A sum of squares for free fermions on an infinite chain of period three

The c are fermion operators, and n = c†c. The number of particles is free. H is the sum of h over all shifts of the site numbers by multiples of 3. Enclose the ground-state energy per cell, e₀, for
  (a) h = 2n₃ − (c†₁c₂ + c†₂c₃ + c†₃c₄ + h.c.)
  (b) h = −n₁ − (c†₁c₂ + c†₂c₃ + c†₃c₄ + h.c.)

Bounds are rounded outwards (lower ones down, upper ones up). Percentages come from the rounded numbers as printed.

(a) The aim is to write the energy as a constant plus squares A†A, whose means cannot be negative. H is unchanged by complex conjugation and shifts. Average the ground state over the group that these generate, and write ≃ between operators that then have equal means. Then h ≃ 2n₃ − 2c†₁c₂ − 2c†₂c₃ − 2c†₃c₄. Take
  A₁ = 2c₂ − 12c₃ + 8c₄ − 3c₅ − c₆
    A₁†A₁ = 4n₂ + 144n₃ + 64n₄ + 9n₅ + n₆ − (24c†₂c₃ − 16c†₂c₄ + 6c†₂c₅ + 2c†₂c₆ + 96c†₃c₄ − 36c†₃c₅ − 12c†₃c₆ + 24c†₄c₅ + 8c†₄c₆ − 3c†₅c₆ + h.c.) ≃ 64n₁ + 13n₂ + 145n₃ − 48c†₁c₂ − 16c†₁c₃ − 42c†₂c₃ + 32c†₂c₄ − 12c†₂c₅ − 4c†₂c₆ − 192c†₃c₄ + 72c†₃c₅ + 24c†₃c₆
  A₂ = 3c₁ − 7c₂ + 10c₃ − 2c₅ − c₆
    A₂†A₂ = 9n₁ + 49n₂ + 100n₃ + 4n₅ + n₆ − (21c†₁c₂ − 30c†₁c₃ + 6c†₁c₅ + 3c†₁c₆ + 70c†₂c₃ − 14c†₂c₅ − 7c†₂c₆ + 20c†₃c₅ + 10c†₃c₆ − 2c†₅c₆ + h.c.) ≃ 9n₁ + 53n₂ + 101n₃ − 42c†₁c₂ + 60c†₁c₃ − 12c†₁c₅ − 6c†₁c₆ − 136c†₂c₃ + 28c†₂c₅ + 14c†₂c₆ − 40c†₃c₅ − 20c†₃c₆
  A₃ = 2c†₂ + 3c†₃ + 8c†₄ + 7c†₅ + 2c†₆
    A₃†A₃ = 130 − 4n₂ − 9n₃ − 64n₄ − 49n₅ − 4n₆ − (6c†₂c₃ + 16c†₂c₄ + 14c†₂c₅ + 4c†₂c₆ + 24c†₃c₄ + 21c†₃c₅ + 6c†₃c₆ + 56c†₄c₅ + 16c†₄c₆ + 14c†₅c₆ + h.c.) ≃ 130 − 64n₁ − 53n₂ − 13n₃ − 112c†₁c₂ − 32c†₁c₃ − 40c†₂c₃ − 32c†₂c₄ − 28c†₂c₅ − 8c†₂c₆ − 48c†₃c₄ − 42c†₃c₅ − 12c†₃c₆
  A₄ = 3c†₁ + 3c†₂ + 2c†₃ − 2c†₅ − c†₆
    A₄†A₄ = 27 − 9n₁ − 9n₂ − 4n₃ − 4n₅ − n₆ − (9c†₁c₂ + 6c†₁c₃ − 6c†₁c₅ − 3c†₁c₆ + 6c†₂c₃ − 6c†₂c₅ − 3c†₂c₆ − 4c†₃c₅ − 2c†₃c₆ + 2c†₅c₆ + h.c.) ≃ 27 − 9n₁ − 13n₂ − 5n₃ − 18c†₁c₂ − 12c†₁c₃ + 12c†₁c₅ + 6c†₁c₆ − 16c†₂c₃ + 12c†₂c₅ + 6c†₂c₆ + 8c†₃c₅ + 4c†₃c₆
Let W = A₁†A₁ + A₂†A₂ + A₃†A₃ + A₄†A₄, and compare it with the energy term by term:
operator | coefficient in W | in 120h
c†₁c₂ | −48 − 42 − 112 − 18 = −220 | −240
c†₂c₃ | −42 − 136 − 40 − 16 = −234 | −240
c†₃c₄ | −192 − 48 = −240 | −240
n₃ | 145 + 101 − 13 − 5 = 228 | 240
n₂ | 13 + 53 − 53 − 13 = 0 | 0
c†₂c₄ | 32 − 32 = 0 | 0
c†₂c₅ | −12 + 28 − 28 + 12 = 0 | 0
c†₂c₆ | −4 + 14 − 8 + 6 = 8 | 0
c†₃c₅ | 72 − 40 − 42 + 8 = −2 | 0
c†₃c₆ | 24 − 20 − 12 + 4 = −4 | 0
n₁ | 64 + 9 − 64 − 9 = 0 | 0
c†₁c₃ | −16 + 60 − 32 − 12 = 0 | 0
c†₁c₅ | −12 + 12 = 0 | 0
c†₁c₆ | −6 + 6 = 0 | 0
1 | 130 + 27 = 157 | 0
So 120h ≃ W − 157 + 12n₃ − 20c†₁c₂ − 6c†₂c₃ − 8c†₂c₆ + 2c†₃c₅ + 4c†₃c₆. As ⟨W⟩ ≥ 0 and products of n's have means in [0, 1] and the other terms in [−½, ½], e₀ ≥ (−157 − 10 − 3 − 4 − 1 − 2)/120 = −1.475.

For an upper bound, take the state (unnormalized; a ket lists its sites' occupations, and its own creation operators stand in the order of those sites), repeated every three sites:
  |100⟩ + 3|010⟩ + 3|001⟩ on sites 3, 4 and 5, with ⟨c†₄c₅⟩ = 9/19, ⟨c†₃c₄⟩ = 3/19, ⟨n₃⟩ = 1/19
The blocks are created one after another. Between two of them, hopping has mean 0, and densities are independent. This gives −2·(9/19) − 2·(3/19) = −24/19 from the hopping and 2·(1/19) = 2/19 from the site terms. So ⟨h⟩ = −22/19 ≤ −1.1578.

Hence −1.475 ≤ e₀ ≤ −1.1578, a gap of 25% of the energy that the trial state gains by hopping (1.263). A ring of 12 sites gives −1.312 (uncertified).

(b) Average as before. Then h ≃ −n₁ − 2c†₁c₂ − 2c†₂c₃ − 2c†₃c₄. Take
  A₁ = c₂ − 6c₃ + 7c₄ − 8c₅ + 3c₆
    A₁†A₁ = n₂ + 36n₃ + 49n₄ + 64n₅ + 9n₆ − (6c†₂c₃ − 7c†₂c₄ + 8c†₂c₅ − 3c†₂c₆ + 42c†₃c₄ − 48c†₃c₅ + 18c†₃c₆ + 56c†₄c₅ − 21c†₄c₆ + 24c†₅c₆ + h.c.) ≃ 49n₁ + 65n₂ + 45n₃ − 112c†₁c₂ + 42c†₁c₃ − 60c†₂c₃ + 14c†₂c₄ − 16c†₂c₅ + 6c†₂c₆ − 84c†₃c₄ + 96c†₃c₅ − 36c†₃c₆
  A₂ = 3c₁ − 9c₂ + 10c₃ − 4c₄ + 2c₆
    A₂†A₂ = 9n₁ + 81n₂ + 100n₃ + 16n₄ + 4n₆ − (27c†₁c₂ − 30c†₁c₃ + 12c†₁c₄ − 6c†₁c₆ + 90c†₂c₃ − 36c†₂c₄ + 18c†₂c₆ + 40c†₃c₄ − 20c†₃c₆ + 8c†₄c₆ + h.c.) ≃ 25n₁ + 81n₂ + 104n₃ − 54c†₁c₂ + 44c†₁c₃ − 24c†₁c₄ + 12c†₁c₆ − 180c†₂c₃ + 72c†₂c₄ − 36c†₂c₆ − 80c†₃c₄ + 40c†₃c₆
  A₃ = 2c†₂ − 5c†₄ − 5c†₅ − 3c†₆
    A₃†A₃ = 63 − 4n₂ − 25n₄ − 25n₅ − 9n₆ + (10c†₂c₄ + 10c†₂c₅ + 6c†₂c₆ − 25c†₄c₅ − 15c†₄c₆ − 15c†₅c₆ + h.c.) ≃ 63 − 25n₁ − 29n₂ − 9n₃ − 50c†₁c₂ − 30c†₁c₃ − 30c†₂c₃ + 20c†₂c₄ + 20c†₂c₅ + 12c†₂c₆
  A₄ = 4c†₂ + 8c†₃ + 10c†₄ + 3c†₅
    A₄†A₄ = 189 − 16n₂ − 64n₃ − 100n₄ − 9n₅ − (32c†₂c₃ + 40c†₂c₄ + 12c†₂c₅ + 80c†₃c₄ + 24c†₃c₅ + 30c†₄c₅ + h.c.) ≃ 189 − 100n₁ − 25n₂ − 64n₃ − 60c†₁c₂ − 64c†₂c₃ − 80c†₂c₄ − 24c†₂c₅ − 160c†₃c₄ − 48c†₃c₅
  A₅ = 6c†₁ + 3c†₂ − 2c†₄ + c†₆
    A₅†A₅ = 50 − 36n₁ − 9n₂ − 4n₄ − n₆ − (18c†₁c₂ − 12c†₁c₄ + 6c†₁c₆ − 6c†₂c₄ + 3c†₂c₆ − 2c†₄c₆ + h.c.) ≃ 50 − 40n₁ − 9n₂ − n₃ − 36c†₁c₂ + 4c†₁c₃ + 24c†₁c₄ − 12c†₁c₆ + 12c†₂c₄ − 6c†₂c₆
Let W = A₁†A₁ + A₂†A₂ + 3A₃†A₃ + 2A₄†A₄ + A₅†A₅:
operator | in W | in 240h
c†₁c₂ | −112 − 54 + 3·(−50) + 2·(−60) − 36 = −472 | −480
c†₂c₃ | −60 − 180 + 3·(−30) + 2·(−64) = −458 | −480
c†₃c₄ | −84 − 80 + 2·(−160) = −484 | −480
n₁ | 49 + 25 + 3·(−25) + 2·(−100) − 40 = −241 | −240
n₂ | 65 + 81 + 3·(−29) + 2·(−25) − 9 = 0 | 0
c†₂c₄ | 14 + 72 + 3·20 + 2·(−80) + 12 = −2 | 0
c†₂c₅ | −16 + 3·20 + 2·(−24) = −4 | 0
c†₂c₆ | 6 − 36 + 3·12 − 6 = 0 | 0
n₃ | 45 + 104 + 3·(−9) + 2·(−64) − 1 = −7 | 0
c†₃c₅ | 96 + 2·(−48) = 0 | 0
c†₃c₆ | −36 + 40 = 4 | 0
c†₁c₃ | 42 + 44 + 3·(−30) + 4 = 0 | 0
c†₁c₄ | −24 + 24 = 0 | 0
c†₁c₆ | 12 − 12 = 0 | 0
1 | 3·63 + 2·189 + 50 = 617 | 0
So 240h ≃ W − 617 + n₁ + 7n₃ − 8c†₁c₂ − 22c†₂c₃ + 2c†₂c₄ + 4c†₂c₅ + 4c†₃c₄ − 4c†₃c₆. Thus e₀ ≥ (−617 − 4 − 11 − 1 − 2 − 2 − 2)/240 = −2.6625.

For an upper bound, take the state, repeated every three sites:
  2|110⟩ + 4|101⟩ + 3|011⟩ on sites 2, 3 and 4, with ⟨c†₂c₃⟩ = 12/29, ⟨c†₃c₄⟩ = 8/29, ⟨n₄⟩ = 25/29
This gives −2·(12/29) − 2·(8/29) = −40/29 from the hopping and −25/29 from the site terms. So ⟨h⟩ = −65/29 ≤ −2.2413.

Hence −2.6625 ≤ e₀ ≤ −2.2413, a gap of 31% of the energy that the trial state gains by hopping (1.379). A ring of 12 sites gives −2.527.